The Neumann gap of a polyomino of 19 squares

· · · · · A · · ·
· B · C D E F G H
· I J K · · L M ·
N O P Q · · · · ·
· · R S · · · · ·

With ∂ψ/∂n = 0 on the boundary of these 19 unit squares, the continuum −∇² has λ₁ = 0. Bound λ₂. How good are the upper bounds from its area and moments?

Bounds are rounded outwards (lower ones down, upper ones up). Widths and ratios come from the printed bounds.

Let m be the mean of ψ on a square. Over adjacent pairs, Σ(m − m′)² ≤ ∫|∇ψ|², and the variance within the squares is at most ∫|∇ψ|²/π². Adding the variances between and within them gives 1/λ₂ ≤ 1/a + 1/π², where a is the gap of the squares' graph Laplacian.

Dropping LM, OP, PQ and RS leaves a tree. Join every pair of squares by its path. By Cauchy–Schwarz, 19/a is at most the largest total length of the paths through one link.

link | smaller side | sizes | each side's summed distances to it | total length
CK | ACDEFGHLM | 9, 10 | 27, 21 | 9×10 + 10×27 + 9×21 = 549
CD | ADEFGHLM | 8, 11 | 19, 31 | 8×11 + 11×19 + 8×31 = 545
DE | AEFGHLM | 7, 12 | 12, 42 | 7×12 + 12×12 + 7×42 = 522
JK | BIJNOPR | 7, 12 | 11, 39 | 7×12 + 12×11 + 7×39 = 489
EF | FGHLM | 5, 14 | 6, 55 | 5×14 + 14×6 + 5×55 = 429
IJ | BINO | 4, 15 | 4, 54 | 4×15 + 15×4 + 4×54 = 336
FG | GHM | 3, 16 | 2, 70 | 3×16 + 16×2 + 3×70 = 290
IO | NO | 2, 17 | 1, 70 | 2×17 + 17×1 + 2×70 = 191
JP | PR | 2, 17 | 1, 59 | 2×17 + 17×1 + 2×59 = 169
KQ | QS | 2, 17 | 1, 54 | 2×17 + 17×1 + 2×54 = 159
GH | H | 1, 18 | 0, 87 | 18 + 87 = 105
GM | M | 1, 18 | 0, 87 | 18 + 87 = 105
NO | N | 1, 18 | 0, 87 | 18 + 87 = 105
PR | R | 1, 18 | 0, 76 | 18 + 76 = 94
FL | L | 1, 18 | 0, 74 | 18 + 74 = 92
BI | B | 1, 18 | 0, 72 | 18 + 72 = 90
QS | S | 1, 18 | 0, 71 | 18 + 71 = 89
AE | A | 1, 18 | 0, 65 | 18 + 65 = 83

So a ≥ 19/549 and λ₂ ≥ 0.0344. The full Laplacian has the diagonal (1, 1, 2, 2, 3, 3, 3, 1, 3, 3, 3, 2, 2, 1, 3, 4, 3, 2, 2). With 0.0543 taken off it, the pivots are 0.946, 0.946, 1.95, 1.43, 1.19, 2.11, 2.47, 0.541, 1.89, 2.42, 1.67, 1.29, −0.177, 0.946, 1.22, 2.16, 1.77, 1.29, 0.00049. Only M's is negative, so a > 0.0543 and λ₂ ≥ 0.0540. From above, try a bilinear ψ with these corner values:

  ·   ·   ·   ·   ·  14  13   ·   ·   ·
  · −15 −15  −3   1  10  15  21  23  24
  · −15 −14  −8  −2   9  18  21  23  24
−16 −15 −14 −12 −11   ·  21  21  22   ·
−16 −15 −14 −14 −13   ·   ·   ·   ·   ·
  ·   · −14 −14 −14   ·   ·   ·   ·   ·

Summed from A to S, ∫|∇ψ|² = (66 + 4 + 250 + 628 + 316 + 144 + 24 + 6 + 6 + 136 + 352 + 36 + 16 + 6 + 6 + 16 + 30 + 0 + 4)/6 = 341, ∫ψ² = (6108 + 7834 + 448 + 1042 + 6238 + 12726 + 17436 + 19884 + 7572 + 5248 + 2620 + 14778 + 17038 + 8652 + 7572 + 6568 + 5640 + 7056 + 6808)/36 = 13439/3 and ∫ψ = 1/2. Without its mean, ψ gives λ₂ ≤ 0.0762. On triangles of diameter h, Crouzeix–Raviart elements with Liu's correction, and conforming linear ones, give these lower and upper bounds:

h | edges | lower | upper | width/upper | time
1 | 130 | 0.0599 | 0.0771 | 22% | 9 ms
1/2 | 488 | 0.0643 | 0.0712 | 9.7% | 20 ms
1/4 | 1888 | 0.0662 | 0.0690 | 4.1% | 40 ms
1/8 | 7424 | 0.0670 | 0.0682 | 1.8% | 0.3 s (also bounding λ₃ to λ₆)

From the picture's lower left corner, the centroid is (157/38, 97/38), the variances of x and y are 23257/4332 and 5593/4332, and their covariance is 463/361. So 4x + y, less its mean, gives λ₂ ≤ 0.175, which is 2.6 times the table's 0.0682. The disc of equal area (Szegő–Weinberger) gives 1.8412²π/19 ≤ 0.561, or 8.2 times.